An infinite GaS-type layer of InTe, with a cell of 8.1 bohr and model ions

The sheet has two axes of 8.1 bohr at 120°, and each cell holds In at ±(0, 0, 2.7) and Te at (1/3, 2/3, 5.2), (1/3, 2/3, −5.2), given as two fractions of those axes and a height z in bohr. The atoms are clamped model ions, with Z = 3, r_c = 1.1 for In, and Z = 6, r_c = 1 for Te. They repel as point charges, and attract an electron by −Z[erf(2r/r_c + 2) + erf(2r/r_c − 2)]/2r. Electrons, N = 18 per cell, move in all of three-dimensional space with kinetic energy p²/2 and repulsion 1/r (atomic units). Bound the ground-state energy per cell, e, in the limit of large periodic supercells.

Bounds are rounded outwards (lower ones down, upper ones up). Gaps and percentages come from the printed numbers.

From below. Replace the repulsion by erf(r/s)/r with s = 1.8, which is smaller and has a positive Fourier transform. Its energy then lies above its tangent at any reference charge (Onsager). Neutralize each ion by Gaussian clouds ∝ exp(−r²/w²), with the charges In 1.6 (w = 2.1) + 1.4 (w = 3.3); Te 6 (w = 1.9). The electrons become independent, and a cloud of charge q adds q erf(r/√(w² + s²))/r to its ion's potential, which makes it short-ranged:

r | 0.5 | 1 | 2 | 3 | 5
In | 0.69 | −0.16 | −0.55 | −0.19 | −0.020
Te | 1.6 | −0.53 | −0.83 | −0.21 | −0.0083

The constants per cell are −N/(s√π) = −5.642 for the electrons' self-energy, −15.008 for the clouds', and 1.212 from the leftover repulsions Σqq′ erfc(d/√(w² + w′² + s²))/d between sites at distance d. They come from these pairs, at unrounded d:

pair | d | number per cell | energy
In–Te | 5.303 | 6 | 0.989
In–In | 5.400 | 1 | 0.122
In–In | 8.100 | 6 | 0.060
Te–Te | 8.100 | 6 | 0.011
In–Te | 9.180 | 6 | 0.012
others | – | – | 0.018

Neumann walls can only lower the levels, so cut space at a centred slab of thickness 21. Outside it the potential exceeds −0.0055, so nothing there lies below the Fermi level, −0.143. Each screened ion's potential is negative from the walls on, so adding its mirror images lowers the potential inside and makes it periodic. Those bands are certified with 2283 cosine and plane waves, where a Schur complement for the others costs 0.0081, and on 100 k-points, where concavity in k costs 0.024. With both allowances they sum to at least −5.310, and the occupied ones, with all but the farthest waves' part of that complement, are:

band | parity | near k = 0 | sampled range | electrons | energy
1 | even in z | −0.545 | −0.545 to −0.520 | 2 | −1.058
2 | odd in z | −0.543 | −0.543 to −0.520 | 2 | −1.056
3 | even in z | −0.292 | −0.324 to −0.292 | 2 | −0.620
4 | odd in z | −0.238 | −0.305 to −0.238 | 2 | −0.566
5 | even in z | −0.184 | −0.246 to −0.184 | 2 | −0.448
6 | odd in z | −0.182 | −0.241 to −0.182 | 2 | −0.428
7 | even in z | −0.184 | −0.218 to −0.184 | 2 | −0.409
8 | odd in z | −0.182 | −0.201 to −0.182 | 2 | −0.389
9 | even in z | −0.150 | −0.168 to −0.143 | 2 | −0.311
The energies total −5.285. Concavity, the farthest waves and rounding take off another 0.025.

From above. Take Bloch orbitals that vanish on the walls (2174 waves, periodic parts frozen around each of 25 k-points). Confining the electric field to the slab can only raise its energy (Thomson), which bounds the electrostatics by an Ewald sum over mirror images, whose cores only repel. The freezing damps exchange at separation r by no more than a factor 1 − (r/19)², and what lies beyond is negative and dropped.

trial state | kinetic | ions and Hartree ≤ | exchange ≤ | e ≤ | time
unpolarized | 6.273 | −22.201 | −4.442 | −20.37 | 50 s

The lower bound depends on the clouds as follows, each with its own s. The sums list the three constants in the order above, and gaps are relative to the trial state's exchange energy.

clouds | s | constants + bands | e ≥ | gap to −20.37, over 4.442 | time
points (w = 0) | 2.6 | −3.906 − 19.530 + 0.086 − 3.874 | −27.23 | 154% | 12 s
In 3 (w = 2.6); Te 6 (w = 1.9) | 1.8 | −5.642 − 15.041 + 1.017 − 5.083 | −24.75 | 99% | 11 s
In 1.6 (w = 2.1) + 1.4 (w = 3.3); Te 6 (w = 1.9) | 1.8 | −5.642 − 15.008 + 1.212 − 5.310 | −24.75 | 99% | 12 s

At fixed clouds, s trades two losses, measured here in the best trial state: the dropped repulsion erfc(r/s)/r, mirror images included, and the energy of the density's fluctuations about its mean.

s | dropped repulsion | fluctuations | constants + bands | e ≥
0.81 | 0.377 | 8.42 | −12.538 − 17.145 + 0.775 − 1.235 | −30.15
1.3 | 0.978 | 4.09 | −7.812 − 16.183 + 0.938 − 2.611 | −25.67
1.8 | 1.87 | 2.33 | −5.642 − 15.008 + 1.212 − 5.310 | −24.75
2.2 | 2.76 | 1.60 | −4.616 − 14.034 + 1.526 − 7.961 | −25.09
2.7 | 4.06 | 1.08 | −3.761 − 12.858 + 2.065 − 11.612 | −26.17

The walls can also be moved in. The spreads are the electrons' uncertified rms z.

slab | potential outside ≥ | e ≥ (Neumann) | spread | e ≤ (Dirichlet) | spread
17 | −0.15 | −24.94 | 4.92 | −20.15 | 4.70
19 | −0.031 | −24.78 | 4.84 | −20.33 | 4.76
21 | −0.0055 | −24.75 | 4.81 | −20.37 | 4.79

So −24.75 ≤ e ≤ −20.37, a gap of 0.243 per electron. Per cell it is 99% of the trial exchange energy and 22% of the upper bound's size. Narrowing the slab to 17 costs 0.19 below and 0.22 above. At s = 1.8 the two losses make up 42.7% and 53.2% of the gap, and the band sum's allowances 0.7%, which leaves 3.4% for the rest.